Barta bounds for the even (0,1) level of charges 5 and 4 in a plane at R = 0.8

An electron in ℝ² has H = −½Δ − 5/r_A − 4/r_B in atomic units, with A and B fixed 0.8 apart. With ξ = (r_A+r_B)/0.8 and η = (r_B−r_A)/0.8, the even (0,1) state is f(ξ)g(η), where f has no node and g has one node. We enclose its energy E without any integral.

Bounds are rounded outwards (lower ones down, upper ones up). Gaps come from the printed bounds.

For E = −(25/8)p², 2r_Ar_B(H−E) acts on fg as the sum of
X = −(ξ²−1)∂² − ξ∂ + p²(ξ²−1) − 7.2ξ and Y = −(1−η²)∂² + η∂ + p²(1−η²) − 0.8η.
X's lowest eigenvalue α and Y's second β grow with p and cancel at this level, so α + β ≥ 0 at some p proves E ≥ −(25/8)p². Barta's inequality, applied between the nodes, keeps them within the ranges of Xf/f and Yg/g for trial functions with the right numbers of nodes. These ratios have poles unless Xf and Yg vanish at the nodes.

From below, take p = 3.512, t = (ξ−1)/(ξ+1) in [0,1), and f = (ξ+1)^(0.526) e^(−3.512ξ)h(t). Then Xf/f has the term (7.024×1.026 − 7.2)ξ ≥ 0.006624, and the rest is −3.9576 − 0.0137t − [t(1−t)²h″ + (0.5 − 14.996t + 0.448t²)h′]/h. Put h = exp(∫v dt) with v = 0.001. That makes the rest
−3.9581 + 0.0013t − 0.0004t² − (1×10⁻⁶)t³,
which runs from −3.9581 at t = 0 to −3.9573 at 1. Adding the ξ term's 0.006624, α ≥ −3.952.
Put g = (η−0.738)exp(∫v dη) with v = ℓ + (η−0.738)(2.798 + 0.847η), where ℓ ≈ 0.8104 has the least degree that makes Yg vanish at 0.738. Then Yg/g = 12.3341 − 0.8η − 12.3341η² − (1−η²)(3.7469 − 3.7581η + 2.5963η² + 3.6809η³ + 0.7174η⁴) + η(−1.2546 + 2.1729η + 0.847η²) − (3.3999 + 0.0733η − 5.596η² − 1.694η³), the last bracket coming from differentiating the factor (η−0.738). That is
5.1874 + 1.6303η − 3.4147η² − 4.8981η³ + 1.8789η⁴ + 3.6809η⁵ + 0.7174η⁶,
whose turning and end values are 3.9559 at η = −1, 3.9665 at −0.93, 3.9569 at −0.79, 5.3443 at 0.18, 3.9591 at 0.81 and 4.7821 at 1. So β ≥ 3.955, α + β ≥ 0.003, and E ≥ −(25/8)(3.512)² ≥ −38.55. Here and below, coefficients are shown rounded, but each step and value uses the exact ones.

From above, take p = 3.485, and f = (ξ+1)^(0.53) e^(−3.485ξ). Then Xf/f has the term (6.97×1.03 − 7.2)ξ ≤ −0.0209, and the rest is −3.9591 − 0.0159t, which runs from −3.9591 at t = 0 to −3.9750 at 1. Adding the ξ term's −0.0209, α ≤ −3.980.
Put g = (η−0.21)exp(∫v dη) with v = ℓ + (η−0.21)(3.14 + 1.12η), where ℓ ≈ 0.1098 has the least degree that makes Yg vanish at 0.21. Then Yg/g = 12.1452 − 0.8η − 12.1452η² − (1−η²)(3.2068 − 0.9527η + 7.2069η² + 6.5068η³ + 1.2544η⁴) + η(−0.5496 + 2.9048η + 1.12η²) − (5.2339 + 2.0203η − 6.28η² − 2.24η³)
= 3.7045 − 2.4172η − 6.9605η² − 4.0995η³ + 5.9525η⁴ + 6.5068η⁵ + 1.2544η⁶,
whose turning and end values are 3.9608 at η = −1, 3.9695 at −0.95, 3.8586 at −0.60, 3.9552 at −0.24, −0.1414 at 0.72 and 3.9411 at 1. So β ≤ 3.970, α + β ≤ −0.01, and E ≤ −(25/8)(3.485)² ≤ −37.95.

At p = 3.512, α's floor −3.952 becomes −3.965 without the coefficient 0.001. At p = 3.512, β's floor 3.955 becomes 3.39 with the node 0.738 at 0.688, 3.80 with the node 0.738 at 0.788, −0.91 without the coefficient 2.798 and 0.46 without the coefficient 0.847. Without (ξ+1)^(0.526), Xf/f would fall like −3.688ξ and give no bound.

Tuning p, the nodes and the polynomials in the two exponents, of the listed degrees in t and η, gives these bounds on E. It starts from a fit to the finite-difference results below. The slack is how far the floors lie under α and β at the true p.
degrees | lower | upper | gap/(−E) | slack under α, β | time
0, 1 | −114 | −14 | 261% | 0.01, 3 | 80 ms
0, 2 | −40.4 | −33.7 | 17% | 0.01, 0.2 | 0.1 s
1, 3 | −38.50 | −38.08 | 1.1% | 1×10⁻⁵, 0.02 | 0.2 s
1, 4 | −38.359 | −38.314 | 0.12% | 1×10⁻⁵, 0.003 | 0.4 s
2, 5 | −38.370 | −38.314 | 0.15% | <10⁻⁶, 0.004 | 0.6 s
3, 7 | −38.3331 | −38.3284 | 0.012% | <10⁻⁶, 0.0001 | 0.2 s
4, 9 | −38.33232 | −38.33138 | 0.0025% | <10⁻⁶, 6×10⁻⁵ | 0.2 s

Finite differences, uncertified, give E ≈ −38.3317 and α = −β ≈ −3.962, with g vanishing at η ≈ 0.692.